Bounds on the charge gap of a C₁₀H₁₀ hydrocarbon with one square in the Hubbard model

The molecule is C₁₀H₁₀, with the SMILES C=CC(=C)C(=C)C1=CC=C1. Its 10 carbons, numbered in that order, have one π orbital each, and the 10 bonds are 1–2–3–4, 5–6, 7–8–9–10, 3–5, 5–7 and 7–10. The Hamiltonian is H = −t Σ hᵢⱼ + U Σ nᵢ↑nᵢ↓, where hᵢⱼ = Σσ (c†ᵢσ cⱼσ + h.c.) hops along a bond. Here t = 1 and U = 1, so energies are in units of t.

E(N) is the lowest energy of this finite lattice model with N π electrons and any spin. We bound Δ = E(11) + E(9) − 2E(10), the model's ionization energy less its electron affinity.

Bounds are rounded outwards (lower ones down, upper ones up). Differences and percentages come from the printed numbers.

The Hückel levels are ±2.2992, ±1.8063, ±1.0714, ±0.5505 and 0 (twice), so 10 free electrons leave an open shell, with two in the two orbitals at 0. The graph is bipartite, so particle–hole symmetry gives E(11) = E(9) + 1.

energy | N = 9 | N = 10 | N = 11 | second difference
free electrons | −11.4548 | −11.4548 | −11.4548 | 0.0000
least interaction energy | 0 | 0 | 1 | 1
best determinant found (upper bounds) | −9.514 | −9.200 | −8.514 | 0.372
Lanczos vector (upper bounds) | −9.694 | −9.390 | −8.694 | 0.392

The Lanczos vectors have spins 1/2, 0 and 1/2. To prove Δ > 0, lower bounds on E(9) and E(11) must add up to more than 2×(−9.390) = −18.780. For each N we minimize ⟨H⟩ over moments for which ⟨A†B⟩ is a positive semidefinite matrix and ⟨A†(Σnᵢ − N)⟩ = 0, averaging over the symmetry (8↔10), and verify the dual solution in interval arithmetic. For N = 9 and 11 every multiplet has a member with total Sᶻ = ½, so that is fixed too. Rung 0 draws A and B from 1, cᵢσ, nᵢ, nᵢ↑nᵢ↓, cᵢ↑cᵢ↓ and the spins Sᵢ, and each later rung adds a family, all together with adjoints, spin-rotated images and i ↔ j.

rung | added | most moments | seconds | E(9) ≥ | E(10) ≥ | E(11) ≥ | Δ ≥ | Δ ≤
0 | – | 505 | 0.6 | −11.455 | −11.455 | −10.455 | −3.130 | 4.522
1 | nᵢ↓cᵢ↑ on the 10 atoms | 725 | 0.8 | −9.959 | −9.683 | −8.959 | −0.138 | 0.978
2 | Sᶻᵢcⱼ↑ + S⁻ᵢcⱼ↓ on the 10 bonds | 1444 | 4.4 | −9.802 | −9.481 | −8.802 | 0.176 | 0.574
3 | Sᶻᵢcₖ↑ + S⁻ᵢcₖ↓ on the 11 pairs i, k two bonds apart | 2856 | 32 | −9.732 | −9.441 | −8.732 | 0.316 | 0.494
4 | c†ⱼ↓cᵢ↑cᵢ↓ on the 10 bonds | 4272 | 82 | −9.728 | −9.439 | −8.728 | 0.324 | 0.490

Rung 2 is the first to prove Δ > 0. By the last, 10 electrons are favoured over both 9 and 11 for every chemical potential between −9.390 + 9.728 = 0.338 and −8.728 + 9.390 = 0.662. The last brackets on the three energies are 0.034, 0.049 and 0.034 wide, which makes that on Δ 0.166 wide, or 42% of the trial states' |Δ|.

Rung 3 gives these bounds when it is told less about the sector.

rung 3 with | E(9) ≥ | E(10) ≥ | E(11) ≥ | Δ ≥ | Δ ≤
no condition on Sᶻ | −9.747 | −9.441 | −8.747 | 0.286 | 0.494
only ⟨Σnᵢ⟩ = N | −9.747 | −9.441 | −8.747 | 0.286 | 0.494

These are some of the last rung's uncertified moments, with the symmetry-averaged trial states' in brackets.

moment | N = 9 | N = 10 | N = 11
⟨n₁⟩ | 0.994 (0.999) | 1.000 (1.000) | 1.006 (1.001)
⟨n₂⟩ | 0.997 (0.999) | 1.000 (1.000) | 1.003 (1.000)
⟨n₃⟩ | 0.994 (0.999) | 1.000 (1.000) | 1.006 (1.001)
⟨n₄⟩ | 0.965 (0.977) | 1.000 (1.000) | 1.035 (1.023)
⟨n₅⟩ | 0.944 (0.946) | 1.000 (1.000) | 1.056 (1.054)
⟨n₆⟩ | 0.771 (0.725) | 1.000 (1.000) | 1.229 (1.275)
⟨n₇⟩ | 0.746 (0.693) | 1.000 (1.000) | 1.254 (1.307)
Σ⟨nᵢ↑nᵢ↓⟩ | 1.505 (1.567) | 1.805 (1.844) | 2.505 (2.567)

For other values of U rung 2 gives:

U | E(9) | E(10) | E(11) | Δ ≥ | trial Δ | Δ ≤
2 | [−8.601, −8.308] | [−7.928, −7.749] | [−6.601, −6.308] | 0.296 | 0.882 | 1.240
4 | [−7.037, −6.447] | [−5.796, −5.478] | [−3.037, −2.447] | 0.882 | 2.062 | 2.698
8 | [−5.485, −4.716] | [−3.592, −3.250] | [2.515, 3.284] | 3.530 | 5.068 | 5.752
16 | [−4.366, −3.536] | [−1.953, −1.726] | [11.634, 12.464] | 10.720 | 12.380 | 12.834